Where Temple's bound loses for ¹Σg⁺, ³Σu⁺ and ¹Σu⁺ in Li₂H⁵⁺ (line, R = 1 bohr)

Two electrons move in the continuum around fixed nuclei: Li(1), H and Li(2) lie on a line in that order, with spacing R, where R = 1. In atomic units Ĥ = h₁ + h₂ + 1/r₁₂, with h = −∇²/2 − 3/r_Li(1) − 1/r_H − 3/r_Li(2). Energies omit the nuclear repulsion, 2·3/1 + 9/2 = 10.5. The point group is D∞h, of whose rotations about the z axis only multiples of 45° are used to sort the states. In each of the sectors ¹Σg⁺ (totally symmetric), ³Σu⁺ (transforming like z) and ¹Σu⁺, the levels are E₀ ≤ E₁ ≤ …, with each multiplet counted once. How is a trial function's residual spread over kinetic energy, and what does weighting it gain?

Bounds are rounded outwards (lower ones and ρ down, upper ones up), and gaps and percentages come from the printed numbers. Gaps, w and w·m are rounded up, and shares of ‖r‖² down.

Certified lower bounds on the levels of h include −7.253 (1σg), −6.914 (1σu), −4.212 (2σg) and −2.573 (2σu). Their sums bound the levels of Ĥ, as the repulsion is positive. Bazley's projection, 1/r₁₂ ≥ (Q r₁₂ Q)⁻¹ with Q spanned by the pairs of 38 orbitals, restores part of it:

sector | some low configurations without repulsion | Bazley's E₀ ≥ | Bazley's E₁ ≥
¹Σg⁺ | (1σg)² −14.506, (1σu)² −13.828, 1σg 2σg −11.465 | −13.712 | −12.522
³Σu⁺ | 1σg 1σu −14.167, 1σu 2σg −11.126, 1σg 2σu −9.826 | −13.614 | −10.365
¹Σu⁺ | 1σg 1σu −14.167, 1σu 2σg −11.126, 1σg 2σu −9.826 | −12.636 | −10.165

For a normalized ψ of K symmetrized correlated Gaussians, λ = ⟨Ĥ⟩ is an upper bound and r = (Ĥ − λ)ψ is the residual. If λ < ρ ≤ E₁, then (Ĥ − E₀)(Ĥ − ρ) ≥ 0, which gives Temple's E₀ ≥ λ − ‖r‖²/(ρ − λ). Even with half its kinetic energy, h is certified to stay above −13.1. So with T the electrons' kinetic energy and any s > 0, Ĥ + c ≥ (T + s)/2 for c = 26.2 + s/2. Dividing the product by Ĥ + c discounts the residual's short wavelengths, and gives the weighted bound E₀ ≥ λ − μ(ρ + c)/(ρ − λ) for a certified μ ≥ 2⟨r|(T + s)⁻¹|r⟩. Both norms are rounded up far enough to cover the rounding of λ.

Both norms come from m(t) = ⟨r|exp(−tT)|r⟩, in which kinetic energies above about 1/t are damped: ‖r‖² = m(0), and μ must be at least 2∫exp(−st)m(t)dt over t > 0. That integrand is convex, so trapezoids overestimate it, and any μ ≥ Σ w·m will do. The weight w is exp(−st) times the lengths of the intervals beside t, with 2/s for the unbounded one. Each sector's first table has m for several bases, and that sum for the largest, all rounded up. Its second compares some smaller bases' gaps with their error, estimated by the height δ of their λ above the best one.

¹Σg⁺ has ρ = −12.522, s = 5 and c = 28.7:

t | m, K = 16 | m, K = 64 | m, K = 256 | w | w·m
0 | 8.32 | 1.46 | 0.329 | 2.00×10⁻⁷ | 6.58×10⁻⁸
2×10⁻⁷ | not computed | not computed | 0.0375 | 1.00×10⁻⁶ | 3.75×10⁻⁸
1×10⁻⁶ | not computed | not computed | 0.00727 | 4.80×10⁻⁶ | 3.49×10⁻⁸
5×10⁻⁶ | not computed | 0.181 | 0.00144 | 1.90×10⁻⁵ | 2.74×10⁻⁸
2×10⁻⁵ | not computed | 0.0776 | 0.000466 | 9.50×10⁻⁵ | 4.43×10⁻⁸
0.0001 | 1.91 | 0.0298 | 0.000165 | 0.000480 | 7.92×10⁻⁸
0.0005 | 0.824 | 0.00847 | 6.32×10⁻⁵ | 0.00190 | 1.21×10⁻⁷
0.002 | 0.281 | 0.00274 | 2.53×10⁻⁵ | 0.00941 | 2.39×10⁻⁷
0.01 | 0.0619 | 0.000639 | 5.59×10⁻⁶ | 0.0457 | 2.56×10⁻⁷
0.05 | 0.0109 | 7.86×10⁻⁵ | 6.08×10⁻⁷ | 0.148 | 9.00×10⁻⁸
0.2 | 0.00120 | 8.67×10⁻⁶ | 6.22×10⁻⁸ | 0.203 | 1.27×10⁻⁸

The sum is at most 1.01×10⁻⁶. With μ = 1.01×10⁻⁶ and λ = −13.6969495 the gap is 1.01×10⁻⁶·16.178/1.1749495 ≤ 0.0000140, against Temple's 0.329/1.1749495 ≤ 0.281. So E₀ ∈ [−13.6969635, −13.6969495].

K | λ | δ | ‖r‖² | μ | Temple gap/δ | weighted gap/δ
1 | −12.744 | 0.953 | 48.3 | 1.54 | 228 | 118
2 | −13.414 | 0.283 | 42.7 | 0.488 | 169 | 31
4 | −13.581 | 0.116 | 28.5 | 0.170 | 232 | 22
8 | −13.672 | 0.0249 | 18.3 | 0.0509 | 639 | 29

³Σu⁺ has ρ = −10.365, s = 5 and c = 28.7:

t | m, K = 8 | m, K = 32 | m, K = 128 | w | w·m
0 | 13.5 | 2.94 | 0.397 | 1.00×10⁻⁶ | 3.97×10⁻⁷
1×10⁻⁶ | not computed | not computed | 0.0156 | 5.00×10⁻⁶ | 7.80×10⁻⁸
5×10⁻⁶ | not computed | not computed | 0.00568 | 1.90×10⁻⁵ | 1.08×10⁻⁷
2×10⁻⁵ | not computed | 0.299 | 0.00188 | 9.50×10⁻⁵ | 1.79×10⁻⁷
0.0001 | 4.48 | 0.0973 | 0.000540 | 0.000480 | 2.60×10⁻⁷
0.0005 | 1.53 | 0.0304 | 0.000183 | 0.00190 | 3.48×10⁻⁷
0.002 | 0.623 | 0.00913 | 6.88×10⁻⁵ | 0.00941 | 6.48×10⁻⁷
0.01 | 0.167 | 0.00212 | 1.76×10⁻⁵ | 0.0457 | 8.05×10⁻⁷
0.05 | 0.0285 | 0.000334 | 2.14×10⁻⁶ | 0.148 | 3.17×10⁻⁷
0.2 | 0.00389 | 4.16×10⁻⁵ | 1.82×10⁻⁷ | 0.203 | 3.70×10⁻⁸

The sum is at most 3.18×10⁻⁶. With μ = 3.19×10⁻⁶ and λ = −13.6064006 the gap is 3.19×10⁻⁶·18.335/3.2414006 ≤ 0.0000181, against Temple's 0.397/3.2414006 ≤ 0.123. So E₀ ∈ [−13.6064187, −13.6064006].

K | λ | δ | ‖r‖² | μ | Temple gap/δ | weighted gap/δ
2 | −13.389 | 0.217 | 43.1 | 0.443 | 66 | 12
4 | −13.536 | 0.0704 | 28.3 | 0.137 | 127 | 11
8 | −13.595 | 0.0114 | 13.5 | 0.0250 | 367 | 12
16 | −13.6047 | 0.00170 | 6.04 | 0.00403 | 1097 | 13
32 | −13.60623 | 0.000171 | 2.94 | 0.000435 | 5304 | 14

¹Σu⁺ has ρ = −10.165, s = 5 and c = 28.7:

t | m, K = 16 | m, K = 64 | m, K = 256 | w | w·m
0 | 7.56 | 1.50 | 0.289 | 2.00×10⁻⁷ | 5.78×10⁻⁸
2×10⁻⁷ | not computed | not computed | 0.0360 | 1.00×10⁻⁶ | 3.60×10⁻⁸
1×10⁻⁶ | not computed | not computed | 0.00651 | 4.80×10⁻⁶ | 3.13×10⁻⁸
5×10⁻⁶ | not computed | 0.247 | 0.00189 | 1.90×10⁻⁵ | 3.60×10⁻⁸
2×10⁻⁵ | not computed | 0.101 | 0.000749 | 9.50×10⁻⁵ | 7.12×10⁻⁸
0.0001 | 1.66 | 0.0333 | 0.000258 | 0.000480 | 1.24×10⁻⁷
0.0005 | 0.660 | 0.00886 | 8.79×10⁻⁵ | 0.00190 | 1.68×10⁻⁷
0.002 | 0.288 | 0.00290 | 3.51×10⁻⁵ | 0.00941 | 3.31×10⁻⁷
0.01 | 0.0731 | 0.000683 | 9.77×10⁻⁶ | 0.0457 | 4.47×10⁻⁷
0.05 | 0.0118 | 0.000104 | 1.51×10⁻⁶ | 0.148 | 2.24×10⁻⁷
0.2 | 0.00173 | 1.09×10⁻⁵ | 1.66×10⁻⁷ | 0.203 | 3.37×10⁻⁸

The sum is at most 1.56×10⁻⁶. With μ = 1.57×10⁻⁶ and λ = −12.4942031 the gap is 1.57×10⁻⁶·18.535/2.3292031 ≤ 0.0000125, against Temple's 0.289/2.3292031 ≤ 0.125. So E₀ ∈ [−12.4942156, −12.4942031].

K | λ | δ | ‖r‖² | μ | Temple gap/δ | weighted gap/δ
1 | −11.682 | 0.812 | 39.2 | 1.35 | 32 | 20
2 | −12.249 | 0.245 | 34.9 | 0.430 | 68 | 16
4 | −12.401 | 0.0932 | 24.9 | 0.174 | 119 | 15
8 | −12.466 | 0.0282 | 13.3 | 0.0512 | 205 | 15
16 | −12.4893 | 0.00490 | 7.56 | 0.0110 | 664 | 18

At most 2.72 m(t) of ‖r‖² can lie at kinetic energies T < 1/t, so the rest lies higher. That share is shown for the largest basis, using a lower bound on its ‖r‖². The table also gives the factors by which the error and the two norms fall as K grows, and the enclosure's width relative to the ionization energy (the ion's ground energy, from a separate trial function, less this level's upper bound: −7.251 + 13.696 = 6.445 for ¹Σg⁺, −7.251 + 13.606 = 6.355 for ³Σu⁺, −7.251 + 12.494 = 5.243 for ¹Σu⁺).

sector | share of ‖r‖² | K | δ falls by | μ by | ‖r‖² by | width | seconds for the largest basis
¹Σg⁺ | 1 − 2.72·0.00727/0.327 ≥ 93% at T > 1000000 | 2 → 8 | 11 | 9.6 | 2.3 | 0.00022% | 49
³Σu⁺ | 1 − 2.72·0.0156/0.396 ≥ 89% at T > 1000000 | 8 → 32 | 67 | 57 | 4.6 | 0.00028% | 13
¹Σu⁺ | 1 − 2.72·0.00651/0.288 ≥ 93% at T > 1000000 | 4 → 16 | 19 | 16 | 3.3 | 0.00024% | 41